Moment hierarchy for the spin-1/2 Heisenberg model on a bond-depleted face-centred cubic lattice, J = (0.8, 0.5, 1, 1)

Spins 1/2 sit on an infinite face-centred cubic lattice with 1/3 of its bonds removed. Its 3D cell has two sites (A1, A2), and A2(1,1,0) is A2 shifted by (1,1,0) cells. Each cell's eight bonds form four symmetry classes:
class 1, J₁ = 0.8: A1–A2, A1–A2(1,1,0) (making chains)
class 2, J₂ = 0.5: A1–A2(1,0,−1), A1–A2(0,1,−1) (making chains)
class 3, J₃ = 1: A1–A2(1,0,0), A1–A2(0,1,0) (making chains)
class 4, J₄ = 1: A1–A1(0,1,0), A2–A2(0,1,0) (making chains)
H = Σ J Sᵢ·Sⱼ counts each bond once, with ħ = 1. Bound the ground-state energy per site, e.

Bounds and proved ranges are rounded outwards (lower ends down, upper ends up). Gaps and percentages come from the printed numbers.

Let c₁, c₂, c₃, c₄ be the means of ⟨S·S⟩ over each class. Then e = 0.8 c₁ + 0.5 c₂ + c₃ + c₄. Squares give a first bound. Their four-spin terms cancel by S×S = iS, and an unbonded pair is given its extreme S·S.
Let S be A1's spin, and L₁ the sum over A2, A2(1,1,0), L₂ the sum over A2(1,0,−1), A2(0,1,−1), L₃ the sum over A2(1,0,0), A2(0,1,0) and L₄ the sum over A1(0,1,0), A1(0,−1,0). For U = −3.3 S − 0.3 L₁ − 0.3 L₂ − 0.5 L₃ − 0.5 L₄ + iS×(0.7 L₁ + 0.5 L₂ + L₃ + L₄) and V = 1.7 + S·(0.7 L₁ + 0.5 L₂ + L₃ + L₄),
  0 ≤ U†·U + V² = 11.0575 + 8.07 S·L₁ + 6.43 S·L₂ + 11.3 S·L₃ + 11.3 S·L₄ + 0.4575 L₁² + 0.705 L₁·L₂ + 1.35 L₁·L₃ + 1.35 L₁·L₄ + 0.2775 L₂² + 1.05 L₂·L₃ + 1.05 L₂·L₄ + L₃² + 2L₃·L₄ + L₄².
On average S·L₁ = 2c₁, S·L₂ = 2c₂, S·L₃ = 2c₃, S·L₄ = 2c₄, L₁² ≤ 2, L₁·L₂ ≤ 1, L₁·L₃ ≤ 0.5 + 2c₄, L₁·L₄ ≤ 0.5 + 2c₃, L₂² ≤ 2, L₂·L₃ ≤ 1, L₂·L₄ ≤ 1, L₃² ≤ 2, L₃·L₄ ≤ 0.5 + 2c₁ and L₄² ≤ 2, so 20.14 c₁ + 12.86 c₂ + 25.3 c₃ + 25.3 c₄ ≥ −21.6825.
Multiplying by 0.03953 gives e ≥ −0.85711 + R, with the remainder R = 0.00387 c₁ − 0.00836 c₂ − 0.00011 c₃ − 0.00011 c₄ (rounded away from zero). Since c₁ ≥ −3/4, c₂ ≤ 1/4, c₃ ≤ 1/4 and c₄ ≤ 1/4, R ≥ −0.00505. So e ≥ −0.8622.

Any state bounds e from above. These repeat a unit along the given cell vectors, perhaps with commuting or disjoint gates on top, so that interval arithmetic can evaluate them on the infinite lattice.
optimized unit | repeated by | e ≤
20 unentangled spins | (2,−1,0) (1,2,0) (0,0,2) | −0.4438
20 spins with 80 commuting gates exp(−iθSᶻSᶻ), one a bond, in local axes | (2,−1,0) (1,2,0) (0,0,2) | −0.5707
two 10-site clusters | (2,−1,0) (1,2,0) (0,0,2) | −0.5357
two 10-site clusters joined by five 4-site gates | (2,−1,0) (1,2,0) (0,0,2) | −0.5710

The matrix ⟨P†Q⟩ over any list of operators is positive semidefinite in every state. A ground state averaged over symmetries keeps its energy, so entries can be equated under translations and 4 point operations, and many vanish or coincide by spin symmetries and time reversal. Optimizing over the remaining entries, or moments, is a semidefinite program, whose dual certificate is verified in interval arithmetic. The list is centred on A1, with 1 included, and reach is the sum of an operator's sites' distances from the centre, in bonds. For example, with A1, A2, A2(1,0,−1) as sites 0 to 2, the matrix's real part, summed over components, includes
P \ Q | S₀ | S₁ | S₂ | iS₀×S₁ | iS₀×S₂
S₀ | 3/4 | c₁ | c₂ | −c₁ | −c₂
S₁ | c₁ | 3/4 | ⟨S₁·S₂⟩ | c₁ | 0
S₂ | c₂ | ⟨S₁·S₂⟩ | 3/4 | 0 | c₂
iS₀×S₁ | −c₁ | c₁ | 0 | 3/8 − (1/2)c₁ | (1/2)⟨S₁·S₂⟩
iS₀×S₂ | −c₂ | 0 | c₂ | (1/2)⟨S₁·S₂⟩ | 3/8 − (1/2)c₂

rung | operators added (how many) | moments | e ≥ | relative gap to −0.5710 | uncertified c₁, c₂, c₃, c₄ | seconds
1 | Sᵢ to reach 1 (9) | 16 | −1.3532 | 137% | 0.07, −0.64, −0.64, −0.45 | <0.1
2 | Sᵢ to reach 2 (39) | 86 | −1.3532 | 137% | 0.07, −0.64, −0.64, −0.45 | <0.1
3 | Sᵢ·Sⱼ on bonds to reach 2 (14) | 110 | −0.9291 | 63% | −0.10, −0.40, −0.40, −0.25 | <0.1
4 | Sᵢ×Sⱼ on bonds to reach 2 (14) | 149 | −0.7044 | 23% | −0.02, −0.24, −0.30, −0.26 | <0.1
5 | rank-2 SᵢSⱼ on bonds to reach 2 (14) | 149 | −0.7044 | 23% | −0.02, −0.24, −0.30, −0.26 | <0.1
6 | products of spins two steps apart to reach 2 (156) | 1231 | −0.6853 | 20% | −0.01, −0.24, −0.30, −0.26 | 2
7 | three-spin products to reach 2 (112) | 1231 | −0.6828 | 20% | −0.01, −0.24, −0.30, −0.26 | 3
8 | Sᵢ·Sⱼ on bonds to reach 4 (92); Sᵢ×Sⱼ on bonds to reach 3 (58) | 4128 | −0.6626 | 16% | 0.01, −0.23, −0.29, −0.26 | 30
Rank 2 is the symmetric traceless part of the tensor product, and pairs two steps apart get all three products. Three-spin products live on connected triples, as Sᵢ(Sⱼ·Sₖ) and Sᵢ·(Sⱼ×Sₖ). The levels of a four-arm star require 2c₂ + 2c₃ ≥ −1.5, but rungs 1, 2 and 3 have −2.56, −2.56 and −1.60. Rung 4 has −1.08.

Starting from rung 7's −0.6828, each group of operators is either dropped or extended by one shell, and the extensions' gains were used to choose rung 8:
operators | e ≥ if dropped | next reach (how many) | moments | e ≥ if extended
Sᵢ | −0.6848 | not run | – | –
Sᵢ·Sⱼ on bonds | −0.6828 | 3 (58) | 2012 | −0.6778
Sᵢ×Sⱼ on bonds | −0.6835 | 3 (58) | 2766 | −0.6640
rank-2 SᵢSⱼ on bonds | −0.6828 | not run | – | –
products of spins two steps apart | −0.6975 | not run | – | –
three-spin products | −0.6853 | not run | – | –
Dropping products of spins two steps apart costs most, 0.0147 or 13% of that rung's gap. Of the extensions that were run, that of Sᵢ×Sⱼ on bonds gains most, 0.0188 or 17% of that rung's gap. Adding Sᵢ·Sⱼ on bonds gained 0.4241 at first, but none of that is lost by dropping them now.

Rung 8 raises the −0.8622 worked out above to −0.6626, with a separate certificate that isn't printed. So −0.6626 ≤ e ≤ −0.5710, which is 0.1272 to 0.2188 below the unentangled state's −0.4438. Diagonalizing 20 sites with periods (2,−1,0) (1,2,0) (0,0,2) gives an uncertified −0.6484. Minimizing and maximizing a mean under rung 7 and e ≤ −0.5710 bounds it too.
symmetry-averaged mean | rung 8, uncertified | best trial state | proved range
c₁ | 0.005 | 0.059 | −0.405 to 0.246
c₂ | −0.233 | −0.141 | −0.431 to 0.065
c₃ | −0.292 | −0.268 | not run
c₄ | −0.259 | −0.280 | −0.472 to 0.144
S·S on A1–A1(1,0,0) (2 steps) | 0.070 | not run | ≥ −0.331
S·S on A1–A2(0,0,−1) (2 steps) | 0.068 | not run | −0.277 to 0.248
S·S on A1–A2(−1,0,0) (3 steps) | 0.143 | not run | ≥ −0.625
S·S on A1–A2(2,0,0) (3 steps) | −0.150 | not run | not run
S·S on A1–A1(2,0,0) (4 steps) | −0.162 | not run | not run

At other values of J₄, rung 7 and a state with commuting gates, its repeating unit and angles chosen afresh for each row, give these bounds, beside the rung's uncertified means:
J₄ | e ≥ | e ≤ | relative gap | c₁ | c₂ | c₃ | c₄ | S·S on A1–A1(1,0,0)
0.25 | −0.6874 | −0.6330 | 8.6% | −0.31 | −0.26 | −0.37 | 0.20 | 0.22
0.5 | −0.6435 | −0.5793 | 11% | −0.26 | −0.25 | −0.36 | 0.11 | 0.21
0.75 | −0.6394 | −0.5195 | 23% | −0.14 | −0.25 | −0.35 | −0.08 | 0.16
1.25 | −0.7605 | −0.6572 | 16% | 0.04 | −0.22 | −0.24 | −0.35 | 0.04
1.5 | −0.8551 | −0.7466 | 15% | 0.05 | −0.20 | −0.20 | −0.40 | 0.01
2 | −1.0660 | −0.9351 | 14% | 0.05 | −0.17 | −0.15 | −0.44 | −0.03